Entropy of a four-state model with anisotropic exclusions on the square lattice

Each site of the infinite square lattice is in one of the states a, b, c, d. Neighbours along x may not form the pairs bc, bd, cc, cd or dd, and neighbours along y may not form the pairs bb, bc, cc or dd, in either order. All allowed configurations have weight 1. Bound κ = lim Z^(1/N), where Z sums these weights on a rectangle of N sites with free boundaries. The entropy per site is ln κ.

Bounds are rounded outwards (lower ones down, upper ones up), and the gaps between them come from the printed numbers.

Let λₙ and μₙ be the growth factors of Z per row on an open strip and on a cylinder, with rows of n sites along y. Building Z column by column instead uses a matrix S that is symmetric, because the weights are mirror symmetric. Rayleigh's principle for S, with half of a strip as trial vector, gives κ^(n−m) ≥ λₙ/λₘ for odd m < n, and tr Sⁿ gives κⁿ ≤ μₙ for even n (Calkin–Wilf).

Each growth factor is the top eigenvalue of a transfer matrix T. Rows equivalent under spatial symmetry form one class, as do those joined by a slash, which continue alike. Entry (i, j) sums the weights of all rows of class j that can follow one of class i. Rows that are forbidden, or that nothing can follow, are left out.

Strip of 1, on a, b, c/d: T = [1 1 2; 1 1 0; 1 0 0] has the characteristic factor x³ − 2x² − 2x + 2, so λ₁ ≈ 2.4812.
Strip of 2, on aa, ab, ac/ad, bd, cd: T = [1 2 4 2 2; 1 2 2 1 0; 1 1 2 0 0; 1 1 0 0 0; 1 0 0 0 0] has the characteristic factor x² − 5x − 2, so λ₂ = (5 + √33)/2 ≈ 5.3723. Closing it changes nothing, so μ₂ = λ₂.
Strip of 3, on aaa, aab, aac/aad, aba, abd, aca/ada, acd/adc, adb, bab, bac/bad, bdb, bdc, cac/cad/dad, cdc/dcd, dbd: T = [1 2 4 1 2 2 4 2 1 4 1 2 4 2 1; 1 2 2 1 1 2 2 2 1 2 1 1 0 0 0; 1 1 2 1 1 2 2 1 0 0 0 0 0 0 0; 1 2 4 1 2 0 0 0 1 4 0 0 4 0 1; 1 1 2 1 1 0 0 0 0 0 0 0 0 0 0; 1 2 4 0 0 0 0 0 1 4 0 0 4 0 0; 1 1 2 0 0 0 0 0 0 0 0 0 0 0 0; 1 2 2 0 0 0 0 0 1 2 0 0 0 0 0; 1 2 0 1 0 2 0 2 1 0 1 0 0 0 0; 1 1 0 1 0 2 0 1 0 0 0 0 0 0 0; 1 2 0 0 0 0 0 0 1 0 0 0 0 0 0; 1 1 0 0 0 0 0 0 0 0 0 0 0 0 0; 1 0 0 1 0 2 0 0 0 0 0 0 0 0 0; 1 0 0 0 0 0 0 0 0 0 0 0 0 0 0; 1 0 0 1 0 0 0 0 0 0 0 0 0 0 0] maps (49, 34, 23, 35, 15, 29, 11, 18, 23, 16, 12, 7, 12, 4, 7) to (588, 403, 277, 416, 179, 344, 129, 218, 281, 194, 140, 83, 142, 49, 84), so 140/12 ≤ λ₃ ≤ 49/4. Numerically, λ₃ ≈ 11.956.
Cylinder of 3, on aaa, aab, aac/aad, abd, acd: T = [1 3 6 6 6; 1 3 4 4 2; 1 2 4 2 2; 1 2 2 1 0; 1 1 2 0 0] maps (29, 21, 17, 11, 8) to (308, 220, 177, 116, 84), so 177/17 ≤ μ₃ ≤ 308/29. Numerically, μ₃ ≈ 10.491.
Cylinder of 4, on aaaa, aaab, aaac/aaad, aabd, aacd, abab, abac/abad, abdb, abdc, acac/acad/adad, acdc/adcd, adbd, bdbd, bdcd, cdcd: T = [1 4 8 8 8 2 8 4 8 8 8 4 2 4 2; 1 4 6 6 4 2 6 3 4 4 2 2 1 1 0; 1 3 6 4 4 1 4 1 2 4 2 1 0 0 0; 1 3 4 3 2 1 2 1 1 0 0 0 0 0 0; 1 2 4 2 2 0 0 0 0 0 0 0 0 0 0; 1 4 4 4 0 2 4 2 0 4 0 2 1 0 0; 1 3 4 2 0 1 4 0 0 4 0 1 0 0 0; 1 3 2 2 0 1 0 1 0 0 0 0 0 0 0; 1 2 2 1 0 0 0 0 0 0 0 0 0 0 0; 1 2 4 0 0 1 4 0 0 4 0 0 0 0 0; 1 1 2 0 0 0 0 0 0 0 0 0 0 0 0; 1 2 2 0 0 1 2 0 0 0 0 0 0 0 0; 1 2 0 0 0 1 0 0 0 0 0 0 0 0 0; 1 1 0 0 0 0 0 0 0 0 0 0 0 0 0; 1 0 0 0 0 0 0 0 0 0 0 0 0 0 0] maps (241, 169, 131, 85, 57, 122, 95, 56, 38, 80, 28, 48, 29, 17, 10) to (5835, 4093, 3160, 2047, 1387, 2962, 2312, 1358, 926, 1925, 672, 1153, 701, 410, 241), so 672/28 ≤ μ₄ ≤ 926/38. Numerically, μ₄ ≈ 24.189.

Each eigenvalue lies between a Rayleigh quotient and the largest ratio (Tv)ᵢ/vᵢ of a positive vector (Collatz–Wielandt), and what follows uses those enclosures unrounded, or the exact values. The table takes the best m, and gives the least gap so far in ln κ over the entropy, Δ ≈ 0.794 per site. The time at n = 5 includes finding μ₅.
n | m | κ ≥ | κ ≤ | gap/Δ | time
2 | 1 | 2.1651 | 2.3179 | 8.6% | <0.01 s
3 | 1 | 2.1951 | – | 6.9% | <0.01 s
4 | 3 | 2.2080 | 2.2178 | 0.56% | <0.01 s
5 | 3 | 2.2108 | – | 0.40% | 0.02 s
6 | 5 | 2.21185 | 2.21272 | 0.050% | 0.06 s
7 | 5 | 2.21213 | – | 0.034% | 0.06 s
8 | 7 | 2.212240 | 2.212328 | 0.0050% | 2 s
9 | 7 | 2.212269 | – | 0.0034% | 2 s

Parity matters here: λ₃/λ₂ = 2.226 exceeds κ and μ₃^(1/3) = 2.189 is below κ. The trial vector may also weight the states a, b, c, d along each side of the strip: (7, 5, 5, 6) lifts √(λ₃/λ₁) from 2.19517 to 2.21193, and (4, 3, 3, 4) lifts √(λ₅/λ₃) from 2.210840 to 2.212272. Strips and cylinders with rows along x give 2.2103 ≤ κ ≤ 2.2163 up to n = 6.

Altogether 2.212272 ≤ κ ≤ 2.212328, so 0.794020 ≤ ln κ ≤ 0.794046. With activities exp(∓0.02) for state a, μ₈ gives κ ≤ 2.184249 and κ ≤ 2.240845. By convexity, with κ ≥ 2.212272, its share ρ of the sites obeys 0.6373 ≤ ρ ≤ 0.6417.